XY triangle of three spins with a mode that stretches one bond and shortens another

With Pauli matrices X, Y, Z, and no cut-off on the quanta, whose energy is the unit,
H = h + a†a + gV(a + a†), g = 0.5,
h = Z₁ + Z₂ + Z₃ + 0.5(X₁X₂ + Y₁Y₂ + X₁X₃ + Y₁Y₃ + X₂X₃ + Y₂Y₃),
V = X₁X₂ + Y₁Y₂ − X₁X₃ − Y₁Y₃.
Enclose the lowest energy E.

Bounds, which may include a small safety margin, are rounded outwards (lower ones down, upper ones up). Gaps come from the printed numbers.

h has the lowest level −3.000. With |A|² = A†A, dropping |a + gV|² leaves h − 0.25V² ≥ −4.000, where
V² = 4 − 2(Z₁Z₂ + Z₁Z₃ + X₂X₃ + Y₂Y₃).
The bound ignores the commutators
C = [h, V] = i(X₁Y₂Z₃ − X₁Z₂Y₃ − Y₁X₂Z₃ + Y₁Z₂X₃) − 2i(Z₁X₂Y₃ − Z₁Y₂X₃),
D = [V, C] = −4(X₁X₂ + Y₁Y₂ − Z₁Z₂ + X₁X₃ + Y₁Y₃ − Z₁Z₃ + X₂X₃ + Y₂Y₃) − 8Z₂Z₃,
C†C = 12 + 4(X₁X₂ + Y₁Y₂ + X₁X₃ + Y₁Y₃) − 2(Z₁Z₂ + Z₁Z₃ + X₂X₃ + Y₂Y₃) − 8Z₂Z₃.

Eigenstates have ⟨[H, Va]⟩ = ⟨(C − V)a − gV²⟩ = 0. Adding cg times this and its adjoint turns the square into |a + g(1 − c)V − gcC|², and leaves h − g²[(1 + c²)V² − c(1 − c)D + c²C†C]. Its lowest level, a lower bound on E for any c, is at least −3.891 at c = 0.03, −3.831 at 0.05, −3.746 at 0.1, −3.860 at 0.15 and −3.989 at 0.2 (near the best of eleven values tried, 6 ms in all). For c = 0.1 the operator is
h − 0.2525V² + 0.0225D − 0.0025C†C = −1.04 + Z₁ + Z₂ + Z₃ + 0.4(X₁X₂ + Y₁Y₂ + X₁X₃ + Y₁Y₃) + 0.6(Z₁Z₂ + Z₁Z₃) + 0.92(X₂X₃ + Y₂Y₃) − 0.16Z₂Z₃.

The adiabatic bound works with the coordinate q = (a + a†)/2 instead. The zero-point energy of an oscillator of frequency κ gives a†a ≥ (1 − κ²)q² − (1 − κ)/2, and what is left can be minimized at each q. The lowest level of h + qV is concave in q, so it lies above its chords, and its slope is at most 2.9 in size. At q = 0, ±0.25, …, ±1.75 it is at least −3.001, −3.001, −3.237, −3.893, −4.562, −5.24, −5.925, −6.614. With κ = 0.15 the worst piece is −1.815 − 2.74q + 0.9775q² − 0.425, at q ≈ 1.402, so E ≥ −4.161. A finer and wider grid gives −4.160 at κ = 0.15, and a coherent state at q = 1.375 gives E ≤ −3.690.

Ritz gives −2.999 with 1 quantum, −3.268 with 2, −3.611 with 4 and −3.70225 with 8. From below, E ≥ x if every 8×8 pivot Fₙ = h + n − x − (n + 1)g²VFₙ₊₁⁻¹V is positive, where a completed square shows Fₙ ≥ n/2 for large n. With that and Ritz at 22 quanta, E is in [−3.7031573, −3.7031572] (30 ms). Relative to the shift from h's level (≈ 0.703) the gaps are 42% (square), 6.1% (commutator) and 65% (adiabatic).

uncertified means | h | V² | D | C†C
lowest level at c = 0 | −2.00 | 8.00 | 16.00 | 24.00
at c = 0.1 | −1.70 | 7.32 | −8.32 | 2.36
Ritz state, with ⟨a†a⟩ ≈ 1.8 | −1.83 | 7.76 | 4.29 | 14.36

As g varies, with the lower bounds on the left:
g | square | commutator (c) | adiabatic (κ) | E | coherent state
0.125 | −3.000 | −3.000 (0) | −3.031 (0.94) | [−3.000, −2.999] | −2.999
0.25 | −3.000 | −3.000 (0) | −3.126 (0.75) | [−3.000, −2.999] | −2.999
0.375 | −3.125 | −3.001 (0.2) | −3.351 (0.3) | [−3.001, −2.999] | −2.999
0.5 | −4.000 | −3.746 (0.1) | −4.160 (0.15) | [−3.704, −3.703] | −3.690
0.75 | −6.500 | −6.147 (0.05) | −6.590 (0.05) | [−6.108, −6.107] | −6.103
1 | −10.000 | −9.601 (0.03) | −10.059 (0.05) | [−9.565, −9.564] | −9.559